Ground-state bootstrap of an anharmonic well in a magnetic field

A spinless particle of unit mass and charge moves in ℝ², with ħ = 1, in a uniform field B = 4 across the plane. H = ½(p − A)² + V, with A = ½B(−y, x) and
  V = (x² − 1)² + 3(y − x²/2)².
Bound the ground energy E₀ on both sides.

Bounds, including those on trial energies, are rounded outwards (lower ones down, upper ones up). Widths, growth factors and percentages come from the printed numbers, and keep two significant digits.

Expanded,
  H = 0.5p_x² + 0.5p_y² − 2xp_y + 2yp_x + 1.75x⁴ − 3x²y + 5y² + 1.
Means are averaged over the symmetry x → −x with complex conjugation. The equations of motion are
  i[H, x] = p_x + 2y
  i[H, y] = p_y − 2x
  i[H, p_x] = 2p_y − 7x³ + 6xy
  i[H, p_y] = −2p_x + 3x² − 10y
and stationarity gives
  O = x: ⟨p_x⟩ + 2⟨y⟩ = 0
  O = p_y: −2⟨p_x⟩ + 3⟨x²⟩ − 10⟨y⟩ = 0
  O = xy: ⟨xp_y⟩ + ⟨yp_x⟩ − 2⟨x²⟩ + 2⟨y²⟩ = 0
  O = xp_x: ⟨p_x²⟩ + 2⟨xp_y⟩ + 2⟨yp_x⟩ − 7⟨x⁴⟩ + 6⟨x²y⟩ = 0
  O = yp_y: ⟨p_y²⟩ − 2⟨xp_y⟩ − 2⟨yp_x⟩ + 3⟨x²y⟩ − 10⟨y²⟩ = 0
No operator lowers the ground energy, so ⟨O†[H, O]⟩ ≥ 0:
  O = x − iy: −⟨xp_y⟩ + ⟨yp_x⟩ + 2⟨x²⟩ + 2⟨y²⟩ + 1 ≥ 0
  O = p_x + ip_y: −2⟨p_x²⟩ − 2⟨p_y²⟩ + 7⟨x³p_y⟩ + 3⟨x²p_x⟩ − 6⟨xyp_y⟩ − 10⟨yp_x⟩ + 10.5⟨x²⟩ − 3⟨y⟩ + 5 ≥ 0
  O = p_x − ip_y: 2⟨p_x²⟩ + 2⟨p_y²⟩ − 7⟨x³p_y⟩ − 3⟨x²p_x⟩ + 6⟨xyp_y⟩ + 10⟨yp_x⟩ + 10.5⟨x²⟩ − 3⟨y⟩ + 5 ≥ 0
  O = p_x − ix: −⟨p_x²⟩ + 2⟨xp_y⟩ − 2⟨yp_x⟩ − 7⟨x⁴⟩ + 6⟨x²y⟩ + 10.5⟨x²⟩ − 3⟨y⟩ + 0.5 ≥ 0
  O = p_y − iy: −⟨p_y²⟩ + 2⟨xp_y⟩ − 2⟨yp_x⟩ + 3⟨x²y⟩ − 10⟨y²⟩ + 5.5 ≥ 0
Products of x and p are Weyl-ordered.

The lowest Landau level and V ≥ 0 give E₀ ≥ 2. With mixed moments, H equals 2.3 + v†Gv, where the positive pivots of G's Gaussian elimination show that it is a sum of squares:
  v = (ip_y, p_x, y, x², ix, 1), G = [0.5, 0.412, 1.51, −0.344, −1, 0; 0.412, 0.5, 1, 0, −0.903, 0; 1.51, 1, 5, −1.5, −2.9, 0; −0.344, 0, −1.5, 1.75, 0.549, −1.02; −1, −0.903, −2.9, 0.549, 2.04, 0; 0, 0, 0, −1.02, 0, 1.113], pivots ≈ 0.50, 0.16, 0.068, 1.0, 0.0011, 0.072
So E₀ ≥ 2.3.

By themselves, squares O†O with O above weight 2 add nothing, since their leading terms can't cancel. They count in the rows that impose both ⟨O†O⟩ ≥ 0 and ⟨O†[H, O]⟩ ≥ 0. The weights are 1 for x and 2 for y and each momentum. The table has the least and greatest ⟨H⟩ that the constraints allow, for all O up to a weight, from exactly checked semidefinite duals. The width between them is relative to E₀ − min V ≈ 3.14.

constraints | free moments | lower | upper | width | seconds
squares only | 11 | 2.38 | none | — | 0.01
both, weight 2 | 5 | 2.38 | 3.37 | 0.32 | 0.02
both, weight 3 | 11 | 3.090 | 3.29 | 0.064 | 0.03
both, weight 4 | 19 | 3.13529 | 3.161 | 0.0082 | 0.1
both, weight 5 | 34 | 3.136020 | 3.13679 | 2.5×10⁻⁴ | 0.3
both, weight 6 | 46 | 3.13605169 | 3.13605185 | 5.1×10⁻⁸ | 2

A trial state with 46 oscillator states a mode gives E₀ ≤ 3.13605176. With constraints left out at weight 4, each bound's distance from the opposite end of the best interval, [3.13605169, 3.13605176], grows by the factor in brackets:

restriction | lower | upper
momenta appear in no product | 2.99 (×190) | 3.37 (×9.4)
no product of two momenta | 3.125 (×15) | 3.204 (×2.7)
no O above weight 2 mixes variables | 3.076 (×79) | 3.25 (×4.6)
⟨O†[H, O]⟩ ≥ 0 only to weight 3, stationarity kept | 3.090 (×60) | 3.29 (×6.2)
⟨O†O⟩ only to weight 3 | 3.124 (×16) | 3.201 (×2.6)

With ⟨H⟩ at most the trial state's energy, the constraints bound other means, beside uncertified values.

mean of | certified at weight 4 | an optimum with squares only
L = xp_y − yp_x | [0.635, 0.667] | 1.96
x² + y² | [0.693, 0.707] | 1.39
y | [0.2388, 0.2443] | 0.51
x² − y² | [0.2625, 0.2703] | 0.64
(x² + y²)² | [0.963, 0.990] | not fixed

The trial states (x + iy)ᵐ exp(−(x² + y²)/4v) have energies
  m = 0: 0.25/v + 1 + 5v + 5.25v² ≤ 3.456 at v = 0.19
  m = 1: 0.5/v − 1 + 10v + 15.75v² ≤ 4.089 at v = 0.18
At B = 0, weight 4 and a trial state put the ground energy in [2.23564, 2.23592], so the diamagnetic shift is in [0.900131, 0.900412]. Keeping the zero-field state adds B²⟨x² + y²⟩/8 ≈ 1.598, which is 77% above the shift's upper bound. In other fields, at weight 4:

B | E₀ | ⟨xp_y − yp_x⟩
2 | [2.4968, 2.5002] | [0.2565, 0.2630]
6 | [3.938, 3.978] | [1.16, 1.78]
8 | [4.799, 4.851] | [1.8, 3.0]